Blume–Capel model on the kagome lattice, with J₁, J₂, J₃, J₃′, h and D

The infinite kagome lattice consists of the integer points (x, y) with x and y not both even, with metric R² = x² + xy + y². Each site has a spin S = 0 or ±1, and H = Σ J SᵢSⱼ + Σ D Sᵢ² − Σ h Sᵢ, counting each pair once, with couplings labelled by symmetry class.

class | R² | example | pairs per site
1 | 1 | (1,0) to (0,1) | 2
2 | 3 | (−1,0) to (0,1) | 2
3 | 4 | (0,1) to (2,1), a site at its midpoint | 2
3′ | 4 | (−1,0) to (1,0), no site at its midpoint | 1

Bound the ground-state energy per site, E₀, for (J₁, J₂, J₃, J₃′, h, D) = (−5, 2, 2, 1, 6, −1), (3, −1, 1, −1, 5, 1), (10, 6, 8, −6, 62, 23) and (10, 3, −1, 3, 10, 8).

With spatial averages M = ⟨S⟩, Q = ⟨S²⟩ and C = ⟨SᵢSⱼ⟩, the energy per site is E = 2J₁C₁ + 2J₂C₂ + 2J₃C₃ + J₃′C₃′ − hM + DQ. An inequality that holds in every state of a small cluster can be averaged over all the cluster's symmetry images. That makes it a linear constraint on these moments in any configuration, periodic or not. Below, a, b, c, … are the values on a cluster's sites, in order, and brackets give the classes of their pairs. Each step adds a constraint that the last optimum violates, and minimizes E again. The steps were picked from a wider search, with the final certificate known.

For (−5, 2, 2, 1, 6, −1), E = −6M − Q − 10C₁ + 4C₂ + 4C₃ + C₃′. Term by term, E ≥ −26 at the moments (M, Q, C₁, C₂, C₃, C₃′) = (1, 1, 1, −1, −1, −1).
On the pair a (0,1), b (2,1) [in class 3], the integer N = a+b has ⟨N⟩ = 2M and ⟨N²⟩ = 2Q + 2C₃, so N(N−1) ≥ 0 gives L₁ = −M + Q + C₃ ≥ 0. It was −1 at the last optimum; now linear programming gives E ≥ −22 at (1, 1, 1, −1, 0, −1).
On (−1,0), (0,1) [in class 2], (a+b)(a+b−1) ≥ 0 gives L₂ = −M + Q + C₂ ≥ 0. It was −1; now E ≥ −20 at (0, 1, 1, −1, −1, −1).
On the straight row a (0,1), b (1,1), c (2,1) [ab, bc in class 1; ac in 3], (a−b+c)(a−b+c−1) ≥ 0 gives L₃ = −M + 3Q − 4C₁ + 2C₃ ≥ 0. It was −3; now E ≥ −14 at (1, 1, 1, 0, 1, −1).
On (−1,0), (1,0) [in class 3′], −a − b + ab ≥ −1 in all 3² states, so L₄ = 1 − 2M + C₃′ ≥ 0. It was −2, but (0, 1, 1, −1, 1/2, −1) still reaches −14.
On (1,−1), (−1,0), (0,1) [all pairs in class 2], (a+b+c)(a+b+c−1) ≥ 0 gives L₅ = −M + Q + 2C₂ ≥ 0. It was −1; now E ≥ −12 at (1, 1, 1, 0, 1, 1).
On the sites of L₂, −a − b + ab ≥ −1 in all 3² states, so L₆ = 1 − 2M + C₂ ≥ 0. It was −1, but (1/3, 1, 1, −1/3, 2/3, −1/3) still reaches −12.
On (1,0), (−1,1), (0,1) [ac, bc in 1; ab in 2], (a+b−c)(a+b−c−1) ≥ 0 gives L₇ = −M + 3Q − 4C₁ + 2C₂ ≥ 0. It was −2; now E ≥ −11 at (1/3, 1, 1/2, −1/3, −1/3, −1/3).
On the sites of L₃, −ab + ac − bc ≥ −1 in all 3³ states, so L₈ = 1 − 2C₁ + C₃ ≥ 0. It was −1/3; now E ≥ −29/3 at (1/3, 1, 1/2, −1/3, 0, −1/3).
On the sites of L₇, ab − ac − bc ≥ −1 in all 3³ states, so L₉ = 1 − 2C₁ + C₂ ≥ 0. It was −1/3; now E ≥ −28/3 at (1/3, 1, 1/3, −1/3, −1/3, −1/3).
The certificate is E + 28/3 = L₄ + (2/3)L₅ + (5/3)L₆ + 4L₈ + L₉ + (5/3)(1 − Q), in which no term is negative. From above, a search of periodic cells suggests S = −1 at (1,0), (0,1), (1,1); otherwise S = +1, with periods (2,2), (−2,4) (9-site √3×√3 cell). Per cell SᵢSⱼ sums to 6 over 18, −6 over 18, −6 over 18 and −3 over 9 pairs, which matches the optimum, so E₀ = −28/3.
Relative to the ordering energy (a uniformly random configuration’s energy minus this one’s), −2/3 + 28/3 = 26/3, the gap went 192%, 146%, 123%, 54%, 54%, 31%, 31%, 19%, 3.8%, 0, and dropping one constraint reopens it to 7.7% (L₄), 7.7% (L₅), 19% (L₆), 15% (L₈) or 3.8% (L₉). For general couplings the multipliers are J₃′ on L₄, (2J₁ + 4J₂ + 4J₃ + 2J₃′ − h)/3 on L₅, (2h − J₁ − 2J₂ − 2J₃ − 4J₃′)/3 on L₆, 2J₃ on L₈, −J₁ − 2J₃ on L₉ and (2J₁ + 4J₂ + 4J₃ + 2J₃′ − h − 3D)/3 on (1 − Q). Varying D alone, the proof holds for D ≤ 2/3.

For (3, −1, 1, −1, 5, 1), E = −5M + Q + 6C₁ − 2C₂ + 2C₃ − C₃′. With L₁ to L₉, E ≥ −13 at (1, 1, −1, 1, 0, 1).
On (1,0), (0,1) [in class 1], (a+b)(a+b−1) ≥ 0 gives L₁₀ = −M + Q + C₁ ≥ 0. It was −1; now E ≥ −10 at (0, 1, −1, 1, −1, 1).
On the sites of L₃, (a+b+c)(a+b+c−1) ≥ 0 gives L₁₁ = −3M + 3Q + 4C₁ + 2C₃ ≥ 0. It was −3; now E ≥ −7 at (1, 1, 0, 1, 0, 1).
On the sites of L₁, −a − b + ab ≥ −1 in all 3² states, so L₁₂ = 1 − 2M + C₃ ≥ 0. It was −1, but (3/5, 1, −2/5, 1, 1/5, 1) still reaches −7.
On (−1,0), (1,0), (0,1) [bc in 1; ac in 2; ab in 3′], (b+2c−2a)(b+2c−2a−1) ≥ 0 gives L₁₃ = −M + 9Q + 4C₁ − 8C₂ − 4C₃′ ≥ 0. It was −26/5; now E ≥ −57/10 at (3/5, 1, −2/5, 3/4, 1/5, 1/5).
On (1,0), (0,1), (1,1) [all pairs in class 1], (a+b+c)(a+b+c−1) ≥ 0 gives L₁₄ = −M + Q + 2C₁ ≥ 0. It was −2/5; now E ≥ −31/6 at (1/3, 1, −1/3, 1, −1/3, −1/6).
On the sites of L₁₃, −ab − ac + bc ≥ −1 in all 3³ states, so L₁₅ = 1 + C₁ − C₂ − C₃′ ≥ 0. It was −1/6; now E ≥ −5 at (1/3, 1, −1/3, 1, −1/3, −1/3).
The certificate is E + 5 = L₄ + L₁₁ + 2L₁₅ + 2(1 − Q). Take S = −1 where x − y ≡ 0 mod 3; otherwise S = +1 (9-site √3×√3 cell). Per cell SᵢSⱼ sums to −6 over 18, 18 over 18, −6 over 18 and −3 over 9 pairs, which matches the optimum, so E₀ = −5.
Relative to the ordering energy, 2/3 + 5 = 17/3, the gap went 141%, 88%, 35%, 35%, 12%, 2.9%, 0, and dropping one constraint reopens it to 8.8% (L₁₁) or 2.9% (L₁₅). Dropping just L₄ costs nothing. The simpler choice of S = −1 where 2x + y ≡ 1 mod 4; otherwise S = +1 (6-site cell) has moments (1/3, 1, −1/3, 1/3, 1/3, −1/3), so the certificate's nonzero terms are L₁₁ = 4/3 and L₁₅ = 2/3, and it lies 4/3 + 2·(2/3) = 8/3 above the lower bound.

For (10, 6, 8, −6, 62, 23), E = −62M + 23Q + 20C₁ + 12C₂ + 16C₃ − 6C₃′. With L₁ to L₁₅, E ≥ −51/2 at (1/2, 1/2, 0, 0, 0, 1).
On the rectangle a (1,0), b (0,1), c (2,1), d (1,2) [ab, cd in 1; ac, bd in 2; ad, bc in 3], N = a+b+c+d has ⟨N⟩ = 4M and ⟨N²⟩ = 4Q + 4C₁ + 4C₂ + 4C₃, so (N−1)(N−2) ≥ 0 gives L₁₆ = 1 − 6M + 2Q + 2C₁ + 2C₂ + 2C₃ ≥ 0. It was −1; now E ≥ −147/8 at (5/8, 5/8, 1/4, 1/4, 1/4, 1).
On the sites of L₁₃, (b+c−a)(b+c−a−1) ≥ 0 gives L₁₇ = −M + 3Q + 2C₁ − 2C₂ − 2C₃′ ≥ 0. It was −3/4; now E ≥ −116/7 at (5/7, 6/7, −1/14, 3/7, 3/7, 3/7).
On the sites of L₁₆, N = a+b+c+d has ⟨N⟩ = 4M and ⟨N²⟩ = 4Q + 4C₁ + 4C₂ + 4C₃, so (N−2)(N−3) ≥ 0 gives L₁₈ = 3 − 10M + 2Q + 2C₁ + 2C₂ + 2C₃ ≥ 0. It was −6/7; now E ≥ −277/18 at (1/2, 11/18, 1/3, 0, 1/18, 1).
On the sites of L₁₃, a² + b² − 2ab − ac + bc ≥ 0 in all 3³ states, so L₁₉ = 2Q + C₁ − C₂ − 2C₃′ ≥ 0. It was −4/9; now E ≥ −29/2 at (1/2, 7/18, 2/9, 1/9, 5/18, 4/9).
The certificate is E + 29/2 = (19/4)L₁₆ + L₁₇ + (13/4)L₁₈ + 2L₁₉. Take S = +1 at (1,0), (3,0), (0,1), (1,1), (0,3), (3,3); otherwise S = 0, with periods (4,0), (0,4) (12-site 2×2 cell). Per cell SᵢSⱼ sums to 6 over 24, 6 over 24, 0 over 24 and 6 over 12 pairs, and the moments are (1/2, 1/2, 1/4, 1/4, 0, 1/2), so E₀ = −29/2.
Relative to the ordering energy, 46/3 + 29/2 = 179/6, the gap went 37%, 13%, 6.9%, 3.0%, 0, and dropping one constraint reopens it to 12% (L₁₆), 1.2% (L₁₇), 6.9% (L₁₈) or 3.0% (L₁₉). The simpler choice of S = +1 at (1,0), (1,1), (1,3); otherwise S = 0, with periods (2,0), (−2,4) (6-site cell) has moments (1/2, 1/2, 1/6, 1/6, 1/3, 1/2), so the certificate's nonzero terms are L₁₆ = 1/3 and L₁₈ = 1/3, and it lies (19/4)·(1/3) + (13/4)·(1/3) = 8/3 above the lower bound.

For (10, 3, −1, 3, 10, 8), E = −10M + 8Q + 20C₁ + 6C₂ − 2C₃ + 3C₃′. With L₁ to L₁₉, E ≥ −13 at (−1, 1, −1, −1, 1, −1).
On a (1,−1), b (1,0), c (−1,1), d (0,1), e (1,1) [ab, bd, be, cd, de in 1; ad, bc in 2; ae, ce in 3; ac in 3′], N = a+b+c+d−e has ⟨N⟩ = 3M and ⟨N²⟩ = 5Q + 2C₁ + 4C₂ − 4C₃ + 2C₃′, so N(N−1) ≥ 0 gives L₂₀ = −3M + 5Q + 2C₁ + 4C₂ − 4C₃ + 2C₃′ ≥ 0. It was −4; now E ≥ −11 at (−1, 1, −1, −1, 0, −1).
On the sites of L₁₄, ab + ac + bc ≥ −1 in all 3³ states, so L₂₁ = 1 + 3C₁ ≥ 0. It was −2; now E ≥ −6 at (0, 2/3, −1/3, −1/3, −1/6, −1).
On the regular hexagon a (0,−1), b (1,−1), c (−1,0), d (1,0), e (−1,1), f (0,1) [ab, ac, bd, ce, df, ef in 1; ad, ae, bc, bf, cf, de in 2; af, be, cd in 3′], N = a+b+c+d+e+f has ⟨N⟩ = 6M and ⟨N²⟩ = 6Q + 12C₁ + 12C₂ + 6C₃′, so N(N−1) ≥ 0 gives L₂₂ = −M + Q + 2C₁ + 2C₂ + C₃′ ≥ 0. It was −5/3; now E ≥ −11/3 at (1/3, 1, −1/3, −1/3, 5/6, 2/3).
On the sites of L₂₂, N = a+b+c+d+e+f has ⟨N⟩ = 6M and ⟨N²⟩ = 6Q + 12C₁ + 12C₂ + 6C₃′, so (N−1)(N−2) ≥ 0 gives L₂₃ = 1 − 9M + 3Q + 6C₁ + 6C₂ + 3C₃′ ≥ 0. It was −1; now E ≥ −19/6 at (1/6, 5/6, −1/3, −1/3, 3/4, 2/3).
The certificate is E + 19/6 = (7/2)L₁₄ + (1/2)L₂₀ + (8/3)L₂₁ + (1/2)L₂₂ + (1/2)L₂₃. Take S = 0 at (0,1); S = −1 at (1,0), (1,2); otherwise S = +1, with periods (2,0), (−2,4) (6-site cell). Per cell SᵢSⱼ sums to −4 over 12, −4 over 12, 9 over 12 and 4 over 6 pairs, which matches the optimum, so E₀ = −19/6.
Relative to the ordering energy, 16/3 + 19/6 = 17/2, the gap went 116%, 92%, 33%, 5.9%, 0, and dropping one constraint reopens it to 14% (L₁₄), 5.9% (L₂₀), 9.8% (L₂₁), 8.5% (L₂₂) or 5.9% (L₂₃). For general couplings the multipliers are J₂ − J₃′ on L₅, (3J₃ + 2D − 2J₂)/2 on L₁₄, −J₃/2 on L₂₀, (2J₁ + 2J₂ − 4J₃ − 2J₃′ − 2D)/3 on L₂₁, (3J₃ + 2J₃′ − h + D)/2 on L₂₂ and (h − J₃ − D)/6 on L₂₃. Varying J₂ alone, the proof holds for 3 ≤ J₂ ≤ 13/2.

The searches whose results were kept took 0.2 s.